The equation of state of the Hubbard model on a chain with triangles, pentagons and four sites per cell

Spin-½ electrons move on an infinite one-dimensional lattice with sites A, B, C and D in each cell. Each cell's bonds, with the far end's cell offset in brackets, are of four types:
  α: A–B, A–D
  β: B–D
  γ: C–D, B–C(1)
  δ: D–B(1)
Coordination numbers are 2 for A and C, and 4 for B and D.

  H = −Σ_bonds t T_ij + Σ_sites U d_i,

with T_ij = Σ_σ (c†_iσ c_jσ + h.c.), n_i = n_i↑ + n_i↓ and d_i = n_i↑ n_i↓. Here t = 1 and U = 4. Let e(n) be the ground-state energy per site at n electrons per site. What do bounds on it prove about the chemical potential, the charge gap at n = 3/2 and phase separation?

Bounds are rounded outwards (lower ones down, upper ones up), and the lines' intercepts down. Percentages come from the printed numbers.

Lower bounds come from Anderson's argument. In a symmetry-averaged state equivalent terms have equal means, so one cell of H − μ Σ n_i has the same mean as any cluster operator h with the same total coefficient for each type of term. That mean is at least the lowest level of h over all particle numbers, or the sum of these if several clusters share h. The equivalent sites are B ~ D. The coefficients are optimized on the sites A0 B0 C0 D0 (I) and A0 B0 D0 B1 (II), and then on A0 B0 C0 D0 A1 B1 D1 C2, there with T_ij and S_i·S_j allowed on further pairs (S_i the spin at i), in 5 s a point. Sites are named by position, so B1 is site B of cell 1. Upper bounds are from matrix-product states of bond dimension up to 56. The gap between the two is given relative to the energy that the upper bound gains over uncorrelated sites, filled at random so as to minimize just the on-site terms.

At n = 3/2, with sites numbered from 1 as listed, the coefficients on four sites, at μ = 5.18, round to
  h on I = −0.68 T_12 − 0.76 T_14 − 0.68 T_24 − 2 T_34 + 3.97 d_1 − 0.03 d_2 + 4.02 d_4 + 4 d_3 − 4.77 n_1 − 0.54 n_2 − 5.01 n_4 − 5.18 n_3.
  h on II = −0.27 T_12 − 0.29 T_13 − 0.32 T_23 − T_34 + 0.03 d_1 + 0.09 d_2 + 2.35 d_3 + 1.57 d_4 − 0.41 n_1 − 0.19 n_2 − 2.74 n_3 − 1.88 n_4.
With 0, 1, 2, … electrons the lowest levels are about 0.00, −7.27, −13.31, −17.79, −19.78, −20.196, −20.194, −20.184, −19.04 on I; 0.00, −3.44, −5.98, −6.67, −7.297, −7.318, −7.312, −7.13, −6.40 on II. The proved minima give e ≥ [−20.1959 − 7.3181 + 5.18 × 6]/4 ≥ 0.891. A separate certificate, not shown, has less rounded coefficients, and its own minima over all particle numbers give 0.893.

The table's other lower bounds, including all those on 8 sites, come from separate certificates that are not shown. Unless stated otherwise, what follows uses the better lower bound in each row. Each certificate holds at every density, as a line of slope μ below e(n).
n | lower bound, 4 sites | lower bound, 8 sites | upper bound | uncorrelated sites | gap | the better bound's line
1/8 | −0.405 | −0.405 | −0.384 | 0 | 5.5% | −0.001 − 3.236n
1/4 | −0.786 | −0.763 | −0.686 | 0 | 11% | −0.233 − 2.122n
1/2 | −1.361 | −1.174 | −0.990 | 0 | 19% | −0.623 − 1.102n
3/4 | −1.385 | −1.145 | −1.053 | 0 | 8.7% | −1.548 + 0.537n
1 | −1.144 | −0.832 | −0.700 | 0 | 19% | −2.829 + 1.997n
5/4 | −0.371 | −0.075 | 0.060 | 1.000 | 14% | −5.279 + 4.163n
3/2 | 0.893 | 1.048 | 1.127 | 2.000 | 9.0% | −6.089 + 4.758n
13/8 | 1.578 | 1.663 | 1.772 | 2.500 | 15% | −7.038 + 5.354n
7/4 | 2.332 | 2.368 | 2.458 | 3.000 | 17% | −8.167 + 6.02n
Exactly, e(0) = 0 and e(2) = 4.

Since e is convex, its slopes on either side of n lie between those of any chords to a lower and a higher density. The best chords give:
  n = 1/8: μ ≥ (−0.405 − 0)/0.125 ≥ −3.24 and μ ≤ (−0.686 + 0.405)/0.125 ≤ −2.24
  n = 1/4: μ ≥ (−0.763 + 0.384)/0.125 ≥ −3.04 and μ ≤ (−0.990 + 0.763)/0.25 ≤ −0.90
  n = 1/2: μ ≥ (−1.174 + 0.686)/0.25 ≥ −1.96 and μ ≤ (−1.053 + 1.174)/0.25 ≤ 0.49
  n = 3/4: μ ≥ (−1.145 + 0.990)/0.25 ≥ −0.62 and μ ≤ (−0.700 + 1.145)/0.25 ≤ 1.78
  n = 1: μ ≥ (−0.832 + 1.053)/0.25 ≥ 0.88 and μ ≤ (0.060 + 0.832)/0.25 ≤ 3.57
  n = 5/4: μ ≥ (−0.075 + 0.700)/0.25 ≥ 2.50 and μ ≤ (1.127 + 0.075)/0.25 ≤ 4.81
  n = 3/2: μ ≥ (1.048 − 0.060)/0.25 ≥ 3.95 and μ ≤ (2.458 − 1.048)/0.25 ≤ 5.64
  n = 13/8: μ ≥ (1.663 − 1.127)/0.125 ≥ 4.28 and μ ≤ (4 − 1.663)/0.375 ≤ 6.24
  n = 7/4: μ ≥ (2.368 − 1.127)/0.25 ≥ 4.96 and μ ≤ (4 − 2.368)/0.25 ≤ 6.53
The charge gap at n = 3/2, the jump of the slope, is at most 5.64 − 3.95 = 1.69. Chords cannot show that it is positive.

If two densities coexist, e is linear between them. That rules out these pairs, and any that enclose them:
  0 and 1/4: mixed with weights 1/2 and 1/2, they have energy at least −0.382, but e(1/8) ≤ −0.384;
  1/8 and 1/2: mixed with weights 2/3 and 1/3, they have energy at least −0.662, but e(1/4) ≤ −0.686;
  1/4 and 3/4: mixed with weights 1/2 and 1/2, they have energy at least −0.954, but e(1/2) ≤ −0.990;
  1/2 and 1: mixed with weights 1/2 and 1/2, they have energy at least −1.003, but e(3/4) ≤ −1.053;
  3/4 and 5/4: mixed with weights 1/2 and 1/2, they have energy at least −0.610, but e(1) ≤ −0.700;
  1 and 3/2: mixed with weights 1/2 and 1/2, they have energy at least 0.108, but e(5/4) ≤ 0.060;
  5/4 and 7/4: mixed with weights 1/2 and 1/2, they have energy at least 1.146, but e(3/2) ≤ 1.127;
  3/2 and 2: mixed with weights 1/2 and 1/2, they have energy at least 2.524, but e(7/4) ≤ 2.458.

At a given μ the density minimizes e − μn. A line a + sn and a trial value Φ of e − μn then require a + (s − μ)n ≤ Φ.
  At μ = −1.5 the state with n = 1/4 reaches −0.311, so n ≥ (−0.311 + 0.001)/(−3.236 + 1.5) ≥ 0.17 and n ≤ (−0.311 + 1.548)/(0.537 + 1.5) ≤ 0.61.
  At μ = 0.5 the state with n = 3/4 reaches −1.428, so n ≥ (−1.428 + 0.623)/(−1.102 − 0.5) ≥ 0.50 and n ≤ (−1.428 + 2.829)/(1.997 − 0.5) ≤ 0.94.
  At μ = 2.5 the state with n = 1 reaches −3.200, so n ≥ (−3.200 + 1.548)/(0.537 − 2.5) ≥ 0.84 and n ≤ (−3.200 + 5.279)/(4.163 − 2.5) ≤ 1.26.
  At μ = 4 the state with n = 5/4 reaches −4.940, so n ≥ (−4.940 + 2.829)/(1.997 − 4) ≥ 1.05 and n ≤ (−4.940 + 6.089)/(4.758 − 4) ≤ 1.52.